Casimir bounds for Mn₈ as a triply bridged double cubane

All 8 sites are Mn³⁺ (s = 2). H = Σ J Sᵢ·Sⱼ over 15 bonds (model values, cm⁻¹):
J = 12 on 1–2, 1–3, 1–4, 2–3, 2–4, 3–4, 5–6, 5–7, 5–8, 6–7, 6–8, 7–8
J = 10 on 2–7, 3–6, 4–5
Bound E₀, the lowest of its 390,625 energies, by splitting H into solvable pieces.

Bounds are rounded outwards (lower ones down, upper ones up). Gaps, the slack and its shares come from the printed numbers.

If H is a sum of pieces, E₀ is at least the sum of their lowest eigenvalues. S(A) sums the spins on the sites A, so S(A)² = Σ s(s+1) + 2Σ Sᵢ·Sⱼ. Two such spins of sizes a and b, coupled to c (written a ⊗ b → c), have S(A)·S(B) = [c(c+1) − a(a+1) − b(b+1)]/2. Images are under the 12 symmetries generated by (3 4)(5 6), (2 3)(6 7) and (1 8)(2 5)(3 6)(4 7).

Minimizing each bond, E₀ ≥ −12×12×2×(2 + 1) − 3×10×2×(2 + 1) = −1044. That would need S₂·S(1,3,4,7) = −4×6 = −24, below its minimum −18.

A star is a site with some of its neighbours. A linear program shares the couplings among stars:
  5 S₂·S(1,3,4,7) ≥ −5×2×(8 + 1) = −90 [6 images]
  6 S₁·S(2,3,4) ≥ −6×2×(6 + 1) = −84; likewise S₈·S(5,6,7)
  S₂·S(1,3,4) ≥ −2×(6 + 1) = −14; likewise S₃·S(1,2,4), S₄·S(1,2,3), S₅·S(6,7,8), S₆·S(5,7,8) and S₇·S(5,6,8)
Pairs in several pieces get their full J: 6 + 5 + 1 = 12 on 1–2; 2×5 + 2×1 = 12 on 2–3; 2×5 = 10 on 2–7 (and pairs equivalent by symmetry). So E₀ ≥ −6×90 − 2×84 − 6×14 = −792. No weights do better: ⟨Sᵢ·Sⱼ⟩ = −14/3 on 1–2, 1–3, 1–4, 2–3, 2–4, 3–4, 5–6, 5–7, 5–8, 6–7, 6–8, 7–8; −4 on 2–7, 3–6, 4–5 obeys all such inequalities at this energy. But it makes S(1,2,3,4)² = 24 + 2×(−6×14/3) = −32, below its minimum 0.

Adding triangles and tetrahedra:
  6 S(1,2,3,4)² ≥ 0; likewise S(5,6,7,8)²
  10 S₂·S₇ ≥ −10×2×(2 + 1) = −60; likewise S₃·S₆ and S₄·S₅
Subtract the squares' s(s+1) terms, 48×6 = 288. So E₀ ≥ −3×60 − 288 = −468. Bicliques such as S(1,2)·S(3,4) gain nothing.

S(A)², S(B)² and S(A)·S(B) commute, so mixed pieces are solvable too, bonded or not:
  4 S₂·S(1,3,4,7) + S(1,3,4,7)² is least at 2 ⊗ 4 → 2: 4×(−10) + 20 = −20 [6 images]
  −0.4 S₁·S(5,6,7) + 0.1 S(5,6,7)² is least at 2 ⊗ 4 → 6: −0.4×8 + 0.1×20 = −1.2 [2 images]
  0.4 S(1,8)·S(2,7) + S(2,7)² is least at 4 ⊗ 1 → 3: 0.4×(−5) + 2 = 0 [3 images]
  −2 S₂·S(5,6,8) + 0.9 S(5,6,8)² is least at 2 ⊗ 2 → 4: −2×4 + 0.9×6 = −2.6 [6 images]
Pairs in several pieces get their full J: 4 + 2×2 + 2×1.8 + 0.4 = 12 on 1–2; 2 + 0.4 − 0.4 − 2 = 0 on 1–5; 2×4 + 2 + 1.8 + 0.2 = 12 on 2–3; 2×2 − 2×2 = 0 on 2–5; 2×4 + 2 = 10 on 2–7 (and pairs equivalent by symmetry). Subtract the squares' s(s+1) terms, 46.8×6 = 280.8. So E₀ ≥ −6×20 − 2×1.2 − 6×2.6 − 280.8 = −418.8.

Any state's mean energy bounds E₀ from above. A collinear state with 2, 3, 5, 8 down frustrates 1–4, 2–3, 5–8, 6–7 and gives −8×48 − 3×40 + 4×48 = −312. In a coupled state Sᵢ acts as gᵢS(A) (projection theorem), with g = 1 at first. Joining A to B adds the energy K times the product S(A)·S(B), where K = Σ J gᵢgⱼ over the bonds between them:
  Align S(1,6) to 4: g = 1/2.
  Align S(2,5) to 4: g = 1/2.
  Align S(3,8) to 4: g = 1/2.
  Align S(4,7) to 4: g = 1/2.
  S(1,6) with S(3,8), 4 ⊗ 4 → 0: product (0 − 20 − 20)/2 = −20, K = 2×12×(1/2)×(1/2) + 10×(1/2)×(1/2) = 8.5, energy −170.
  S(2,5) with S(4,7), 4 ⊗ 4 → 0: product (0 − 20 − 20)/2 = −20, K = 2×12×(1/2)×(1/2) + 2×10×(1/2)×(1/2) = 11, energy −220.
So E₀ ≤ −170 − 220 = −390, with S = 0.

method | certified E₀ | relative gap to −404.83
15 bonds | ≥ −1044.00 | 158%
+ 74 stars | ≥ −792.00 | 95.6%
+ 10 triangles and tetrahedra | ≥ −468.00 | 16%
+ 9 bicliques | ≥ −468.00 | 16%
17 pieces as above | ≥ −418.80 | 3.5%
SDP, ⟨O†O⟩ ≥ 0 for O linear in the spins (6 moments, <0.1 s) | ≥ −468.01 | 16%
SDP, O quadratic (59 moments, <0.1 s) | ≥ −411.48 | 1.6%
collinear | ≤ −312.00 | 23%
coupled | ≤ −390.00 | 3.7%
matrix-product state (80 multiplets kept, S = 0, 2 s) | ≤ −404.83 | 0

Uncertified ⟨Sᵢ·Sⱼ⟩, averaged over images, in the matrix-product state (coupled state in brackets): −1.94 (−1.67) on 1–2, −1.62 (−1.67) on 2–3, −4.96 (−5.00) on 2–7. The last split's slack, −404.83 + 418.8 = 13.97, divides among its pieces by how far their means in that state (from unrounded correlations) exceed their minima:
piece | mean | minimum | share with images
0.4 S(1,8)·S(2,7) + S(2,7)² | 1.74 | 0 | 37%
4 S₂·S(1,3,4,7) + S(1,3,4,7)² | −19.26 | −20 | 32%
−2 S₂·S(5,6,8) + 0.9 S(5,6,8)² | −1.96 | −2.6 | 27%
−0.4 S₁·S(5,6,7) + 0.1 S(5,6,7)² | −0.98 | −1.2 | 3%
Rounding makes the shares total 99%.